The vorticity at which a superconducting ring nucleates in a non-uniform field

The linearized Ginzburg–Landau operator H = (−i∇ − A)² acts on the continuum ring 1/2 < r < 1, with ∂ψ/∂r = 0 at r = 1/2 and ∂ψ/∂r = 0 at r = 1. The field is B = 8 + 12r², in the hole too, plus a line of 2/3 flux quanta at the centre, so A_φ = (2/3)/r + 4r + 3r³. Which angular factor e^(imφ) has the lowest level E, and what is E?

Bounds are rounded outwards (lower ones down, upper ones up). Gaps come from the printed numbers.

The enclosed flux is Φ = 2/3 + 4r² + 3r⁴ quanta, and sector m has the potential (m − Φ)²/r². Since 89/48 ≤ Φ ≤ 23/3, any m < 1 or m > 8 has a higher potential everywhere than the nearer of those two, and can't be lowest. Put r = 1/2 + ½x and call the radial function f(x). For f > 0 obeying the boundary conditions, a sector's lowest level lies within the range of Hf/f (Barta). When its numerator and denominator are expanded in x^j(1 − x)^(n − j), with n the larger degree, Hf/f is a weighted mean of the ratios of their coefficients. Numerical solutions suggest separating the sectors at 5.2.

m = 4: Hf = [−(2304 + 4608x + 2304x²)f″ − (2304 + 2304x)f′ + (10609 − 27192x − 3588x² + 19512x³ + 18054x⁴ + 9720x⁵ + 3132x⁶ + 648x⁷ + 81x⁸)f]/(576 + 1152x + 576x²), with f′(1) = 0 and f′(0) = 0.
  f = 17 + 29x² − 61x³ + 43x⁴ − 13x⁵ + 3x⁶, f′ = 58x − 183x² + 172x³ − 65x⁴ + 18x⁵,
  Hf/f = (46721 − 19896x + 898697x² − 2014093x³ + 1873093x⁴ − 64609x⁵ − 631215x⁶ − 4314x⁷ + 11187x⁸ + 69534x⁹ + 25299x¹⁰ + 11367x¹¹ + 4455x¹² + 891x¹³ + 243x¹⁴)/(9792 + 19584x + 26496x² − 1728x³ − 28800x⁴ + 6912x⁵ + 11520x⁶ − 4032x⁷ + 1728x⁸).
The ratios are 46721/9792 ≈ 4.77, 634198/156672 ≈ 4.05, 4891660/1172160 ≈ 4.17, 24224827/5408064 ≈ 4.48, 80109537/17103744 ≈ 4.68, 184914348/39059136 ≈ 4.73, 310303170/66218112 ≈ 4.69, 390713472/84507840 ≈ 4.62, 376276032/81524160 ≈ 4.62, 277763072/59178816 ≈ 4.69, 154159936/31863744 ≈ 4.84, 61580800/12372480 ≈ 4.98, 16490752/3288960 ≈ 5.01, 2654208/539136 ≈ 4.92, 207360/41472 ≈ 5.00, all below 5.2.

m = 1: Hf = [−(2304 + 4608x + 2304x²)f″ − (2304 + 2304x)f′ + (1681 + 10824x + 25788x² + 29880x³ + 20646x⁴ + 9720x⁵ + 3132x⁶ + 648x⁷ + 81x⁸)f]/(576 + 1152x + 576x²).
  f = 5 − 9x² + 6x³, f′ = −18x + 18x²,
  Hf/f = (49877 + 95592x − 10605x² − 62346x³ − 63918x⁴ − 65592x⁵ + 9126x⁶ + 39636x⁷ + 30537x⁸ + 12960x⁹ + 3159x¹⁰ + 486x¹¹)/(2880 + 5760x − 2304x² − 6912x³ + 1728x⁴ + 3456x⁵).
The ratios are 49877/2880 ≈ 17.32, 644239/37440 ≈ 17.21, 3688550/213696 ≈ 17.26, 12373554/706752 ≈ 17.51, 26985984/1505088 ≈ 17.93, 39967968/2168640 ≈ 18.43, 40578048/2161728 ≈ 18.77, 27697536/1498176 ≈ 18.49, 12049920/715392 ≈ 16.84, 3024896/229248 ≈ 13.19, 394240/46080 ≈ 8.56, 38912/4608 ≈ 8.44, all above 5.2.

m = 2: Hf = [−(2304 + 4608x + 2304x²)f″ − (2304 + 2304x)f′ + (49 − 1848x + 15996x² + 26424x³ + 19782x⁴ + 9720x⁵ + 3132x⁶ + 648x⁷ + 81x⁸)f]/(576 + 1152x + 576x²).
  f = 2 − 3x² + 2x³, f′ = −6x + 6x²,
  Hf/f = (13922 + 10128x − 9627x² + 17018x³ − 12120x⁴ − 27840x⁵ − 234x⁶ + 11700x⁷ + 10206x⁸ + 4320x⁹ + 1053x¹⁰ + 162x¹¹)/(1152 + 2304x − 576x² − 2304x³ + 576x⁴ + 1152x⁵).
The ratios are 13922/1152 ≈ 12.09, 163270/14976 ≈ 10.90, 857363/85824 ≈ 9.99, 2683265/286272 ≈ 9.37, 5587072/618048 ≈ 9.04, 8114000/908352 ≈ 8.93, 8302432/930240 ≈ 8.93, 5868128/667584 ≈ 8.79, 2730496/332352 ≈ 8.22, 782080/111168 ≈ 7.04, 137984/23040 ≈ 5.99, 18688/2304 ≈ 8.11, all above 5.2.

m = 3: Hf = [−(2304 + 4608x + 2304x²)f″ − (2304 + 2304x)f′ + (3025 − 14520x + 6204x² + 22968x³ + 18918x⁴ + 9720x⁵ + 3132x⁶ + 648x⁷ + 81x⁸)f]/(576 + 1152x + 576x²).
  f = 7 − 12x³ + 16x⁴ − 8x⁵ + 2x⁶, f′ = −36x² + 64x³ − 40x⁴ + 12x⁵,
  Hf/f = (21175 + 64248x + 15780x² − 290244x³ + 456442x⁴ − 106256x⁵ − 198106x⁶ + 66336x⁷ + 15279x⁸ + 12528x⁹ + 2412x¹⁰ + 3780x¹¹ + 2376x¹² + 648x¹³ + 162x¹⁴)/(4032 + 8064x + 4032x² − 6912x³ − 4608x⁴ + 6912x⁵ + 1152x⁶ − 2304x⁷ + 1152x⁸).
The ratios are 21175/4032 ≈ 5.25, 360698/64512 ≈ 5.59, 2777929/475776 ≈ 5.84, 12618160/2138112 ≈ 5.90, 37876341/6527808 ≈ 5.80, 80296014/14305536 ≈ 5.61, 125582021/23197824 ≈ 5.41, 149068720/28290816 ≈ 5.27, 136186064/26108352 ≈ 5.22, 95523008/18183168 ≈ 5.25, 50377216/9437184 ≈ 5.34, 19183616/3555072 ≈ 5.40, 4959744/924480 ≈ 5.36, 796672/149760 ≈ 5.32, 66560/11520 ≈ 5.78, all above 5.2.

m = 5: Hf = [−(2304 + 4608x + 2304x²)f″ − (2304 + 2304x)f′ + (22801 − 39864x − 13380x² + 16056x³ + 17190x⁴ + 9720x⁵ + 3132x⁶ + 648x⁷ + 81x⁸)f]/(576 + 1152x + 576x²).
  f = 5 + 19x² − 26x³ + 10x⁴, f′ = 38x − 78x² + 40x³,
  Hf/f = (26453 − 102552x + 813295x² − 1375946x³ + 727564x⁴ + 302904x⁵ − 208986x⁶ − 98460x⁷ − 20907x⁸ + 28080x⁹ + 16011x¹⁰ + 4374x¹¹ + 810x¹²)/(2880 + 5760x + 13824x² + 6912x³ − 13248x⁴ − 3456x⁵ + 5760x⁶).
The ratios are 26453/2880 ≈ 9.19, 214884/40320 ≈ 5.33, 1431121/267264 ≈ 5.35, 6936304/1095552 ≈ 6.33, 21115480/3047040 ≈ 6.93, 41293376/5980032 ≈ 6.91, 54559168/8416512 ≈ 6.48, 50905088/8516736 ≈ 5.98, 34557952/6138432 ≈ 5.63, 17039872/3075840 ≈ 5.54, 5757952/1020672 ≈ 5.64, 1170432/202752 ≈ 5.77, 112640/18432 ≈ 6.11, all above 5.2.

m = 6: Hf = [−(2304 + 4608x + 2304x²)f″ − (2304 + 2304x)f′ + (39601 − 52536x − 23172x² + 12600x³ + 16326x⁴ + 9720x⁵ + 3132x⁶ + 648x⁷ + 81x⁸)f]/(576 + 1152x + 576x²).
  f = 1 + 5x² − 6x³ + 2x⁴, f′ = 10x − 18x² + 8x³,
  Hf/f = (16561 − 38712x + 280817x² − 492294x³ + 221156x⁴ + 106680x⁵ − 37182x⁶ − 23508x⁷ − 9927x⁸ + 3888x⁹ + 2781x¹⁰ + 810x¹¹ + 162x¹²)/(576 + 1152x + 3456x² + 2304x³ − 2880x⁴ − 1152x⁵ + 1152x⁶).
The ratios are 16561/576 ≈ 28.75, 160020/8064 ≈ 19.84, 948011/54144 ≈ 17.51, 3830136/226944 ≈ 16.88, 10237490/648576 ≈ 15.78, 18192736/1309824 ≈ 13.89, 21938240/1896192 ≈ 11.57, 18346624/1971072 ≈ 9.31, 10894784/1456704 ≈ 7.48, 4705280/746496 ≈ 6.30, 1472768/252288 ≈ 5.84, 304128/50688 ≈ 6.00, 31232/4608 ≈ 6.78, all above 5.2.

m = 7: Hf = [−(2304 + 4608x + 2304x²)f″ − (2304 + 2304x)f′ + (61009 − 65208x − 32964x² + 9144x³ + 15462x⁴ + 9720x⁵ + 3132x⁶ + 648x⁷ + 81x⁸)f]/(576 + 1152x + 576x²).
  f = 1 + 3x² − 2x³, f′ = 6x − 6x²,
  Hf/f = (47185 − 79032x + 191535x² − 267026x³ + 46986x⁴ + 103080x⁵ + 31230x⁶ − 1116x⁷ − 9963x⁸ − 4320x⁹ − 1053x¹⁰ − 162x¹¹)/(576 + 1152x + 2304x² + 2304x³ − 576x⁴ − 1152x⁵).
The ratios are 47185/576 ≈ 81.92, 440003/7488 ≈ 58.76, 1996390/45504 ≈ 43.87, 5685874/169920 ≈ 33.46, 10893248/429120 ≈ 25.39, 14246944/760896 ≈ 18.72, 12699776/956736 ≈ 13.27, 7761664/846144 ≈ 9.17, 3441152/512640 ≈ 6.71, 1261568/201600 ≈ 6.26, 375808/46080 ≈ 8.16, 57344/4608 ≈ 12.44, all above 5.2.

m = 8: Hf = [−(2304 + 4608x + 2304x²)f″ − (2304 + 2304x)f′ + (87025 − 77880x − 42756x² + 5688x³ + 14598x⁴ + 9720x⁵ + 3132x⁶ + 648x⁷ + 81x⁸)f]/(576 + 1152x + 576x²).
  f = 1 + 3x² − 2x³, f′ = 6x − 6x²,
  Hf/f = (73201 − 91704x + 259791x² − 360530x³ + 42090x⁴ + 112296x⁵ + 35550x⁶ + 612x⁷ − 9963x⁸ − 4320x⁹ − 1053x¹⁰ − 162x¹¹)/(576 + 1152x + 2304x² + 2304x³ − 576x⁴ − 1152x⁵).
The ratios are 73201/576 ≈ 127.09, 713507/7488 ≈ 95.29, 3368806/45504 ≈ 74.03, 9929074/169920 ≈ 58.43, 19662176/429120 ≈ 45.82, 26695552/760896 ≈ 35.08, 24846656/956736 ≈ 25.97, 15731008/846144 ≈ 18.59, 6773504/512640 ≈ 13.21, 2050304/201600 ≈ 10.17, 451072/46080 ≈ 9.79, 55808/4608 ≈ 12.11, all above 5.2.

So the ground state has m = 4. Polynomials fitted to flatten Hf/f about the numerical energies, checked exactly, for it and for m = 3, which lies about 0.753 higher:
degree | E ≥ | E ≤ | m = 3 level ≥ | ≤ | E's gap/splitting | seconds
3 | −1 | 17 | 2 | 13 | 24 | 0.02
4 | 3.9 | 5.7 | 4.8 | 6.3 | 2.4 | 0.02
6 | 4.61 | 4.87 | 5.42 | 5.56 | 0.35 | 0.02
8 | 4.727 | 4.747 | 5.4879 | 5.4915 | 0.027 | 0.03
11 | 4.73618 | 4.73657 | 5.48963 | 5.48974 | 5.2e-4 | 0.05
15 | 4.73637502 | 4.73637601 | 5.48968345 | 5.48968364 | 1.3e-6 | 0.08

The candidate sectors' lowest levels are about 16.677 (m = 1), 9.188 (m = 2), 5.4897 (m = 3), 4.7364 (m = 4), 6.042 (m = 5), 8.893 (m = 6), 13.239 (m = 7) and 19.234 (m = 8). The commutator bound H ≥ B would claim 11, which is false here: it omits a boundary term.

The lowest sector as B is scaled, with the flux line fixed:
factor | m | lower | upper
0.3 | 2 | 0.6851 | 0.6852
0.55 | 2 | 1.7216 | 1.7217
0.85 | 3 | 3.5784 | 3.5785
1 | 4 | 4.7363 | 4.7364
1.1 | 4 | 5.6640 | 5.6641